Contact forces on a line: energy bounds for AAAABB with masses 1 : 1

Particles on a continuous line, at zero total momentum, have H = Σpᵢ²/2mᵢ − Σgᵢⱼ δ(xᵢ − xⱼ), with ħ = 1, masses m_A = 1 and m_B = 1, and couplings g_AA = 3, g_AB = 3 and g_BB = −1. Like particles are bosons. Bound the bottom E of the spectrum of AAAABB, and test its stability.

Bounds given as decimals are rounded outwards (lower ones down, upper ones up), and decimal values of ε down. Percentages come from the printed numbers.

Pairs. If the kinetic energy is shared out as Σaᵢⱼpᵢⱼ², with pᵢⱼ conjugate to xᵢ − xⱼ, each attractive pair contributes at least −g²/4a. With μ the reduced mass, the naive a = 1/(10μ) drops the pairs' overall motion, and Hall and Post's a = (mᵢ + mⱼ)/(2μΣm) does not. Their optimized version also mixes spectators' momenta into each pᵢⱼ (particles are numbered alphabetically). Percentages are gaps to the best upper bound, relative to its size.
The attractive pairs AA and AB get a = (1/5, 1/5) and E ≥ 6 × (−45/4) + 8 × (−45/4) = −315/2 (135%), or a = (1/3, 1/3) and E ≥ 6 × (−27/4) + 8 × (−27/4) = −189/2 (41%). With p₁₂ = (p₁ − p₂)/2 and p₁₅ = (p₁ − p₅)/2 + (2/51)(p₂ + p₃ + p₄) + (3/34)p₆, the shares can be a = (0.34666, 0.36109), rounded down, and E ≥ −88.80 (32%).

Orderings. Cut space into the orderings of the particles, and split each contact's g into shares y and y′ for the two orderings that meet there. In one ordering, give the particles numbers u that step up by y from left to right. Completing the squares |∂ᵢΨ + 2mᵢuᵢΨ|², with Σmu shifted to 0, absorbs those shares and leaves the energy ε = −2[Σmu² − (Σmu)²/Σm], so E ≥ min ε. One choice is y = g/2. Another is Barta's, 2mᵢuᵢ = −∂ᵢ ln ψ for ψ = exp(−Σκᵢⱼ|xᵢ − xⱼ|) with κ = μg, and then ε is ψ's local energy. Mirror images are counted together.
Here κ = 3/2 (AA), 3/2 (AB) and −1/2 (BB).
ordering | ε for y = g/2 | 2mu from ψ | its ε
AAAABB | −665/12 | −15/2, −9/2, −3/2, 3/2, 13/2, 11/2 | −307/4
AAABAB | −315/4 | −15/2, −9/2, −3/2, 7/2, 9/2, 11/2 | −283/4
AAABBA | −497/12 | −15/2, −9/2, −3/2, 7/2, 5/2, 15/2 | −307/4
AABAAB | −315/4 | −15/2, −9/2, 1/2, 3/2, 9/2, 11/2 | −259/4
AABABA | −315/4 | −15/2, −9/2, 1/2, 3/2, 5/2, 15/2 | −283/4
AABBAA | −147/4 | −15/2, −9/2, 1/2, −1/2, 9/2, 15/2 | −307/4
ABAAAB | −315/4 | −15/2, −5/2, −3/2, 3/2, 9/2, 11/2 | −235/4
ABAABA | −315/4 | −15/2, −5/2, −3/2, 3/2, 5/2, 15/2 | −259/4
BAAAAB | −315/4 | −11/2, −9/2, −3/2, 3/2, 9/2, 11/2 | −211/4
Halving is limited by AAABAB, where u = (0, 3/2, 3, 9/2, 6, 15/2) and E ≥ −2[495/4 − (45/2)²/6] = −315/4 (17%). Barta's choice is limited by AAAABB, and gives E ≥ −307/4 (14%).

Best shares. Maximizing min ε, with y + y′ ≥ g at each contact, is a convex problem, whose solution is rounded here. The last column compares its multipliers with the orderings' probabilities in the best one-term trial state, each rounded so that they add up to 1.
ordering | y | ε | probability
AAAABB | 1.5, 1.5, 1.5, 2.086, −0.5 | −67.28 | 0.128 / 0.109
AAABAB | 1.5, 1.5, 1.979, 0.914, 0.669 | −67.29 | 0.136 / 0.131
AAABBA | 1.5, 1.5, 2.23, −0.5, 2.331 | −67.29 | 0.113 / 0.108
AABAAB | 1.5, 1.926, 1.021, 1.5, 0.824 | −67.29 | 0.143 / 0.142
AABABA | 1.5, 2.116, 0.77, 0.704, 2.176 | −67.28 | 0.122 / 0.117
AABBAA | 1.5, 2.296, −0.5, 2.296, 1.5 | −67.30 | 0.055 / 0.049
ABAAAB | 1.904, 1.074, 1.5, 1.5, 0.948 | −67.28 | 0.152 / 0.170
ABAABA | 2.052, 0.884, 1.5, 0.884, 2.052 | −67.28 | 0.066 / 0.070
BAAAAB | 1.096, 1.5, 1.5, 1.5, 1.096 | −67.29 | 0.085 / 0.104
So E ≥ −67.30, and with six decimals in y, E ≥ −67.28 (0.25%, 0.09 s).

Upper bounds. The state exp(−Σ c × gap between neighbours) is continuous if each rate c depends only on the two groups that the gap separates, and an ordering then has weight Π1/c, as does its mirror image.
Barta's ψ has c = 15/2 (A|AAABB), 11/2 (B|AAAAB), 12 (AA|AABB), 10 (AB|AAAB), 12 (BB|AAAA), 27/2 (AAA|ABB) and 23/2 (AAB|AAB), and the weighted mean of its ε gives E ≤ −66.57. Rates (7.3, 6, 12, 10, 12, 13, 12) give −66.66, and a sum of six such terms gives −67.11 (8.5 s).

Result. The same method bounds the fragments, whose energies are the break-up thresholds. For the whole cluster, −67.28 ≤ E ≤ −67.11. The thresholds obey E(AAAAB) ≥ −45.00, E(AAABB) ≥ −35.66, E(AAAB) + E(AB) ≥ −24.75 and E(AAAA) + E(BB) ≥ −22.50, and the rest are no lower than the last, so AAAABB is stable by at least 22.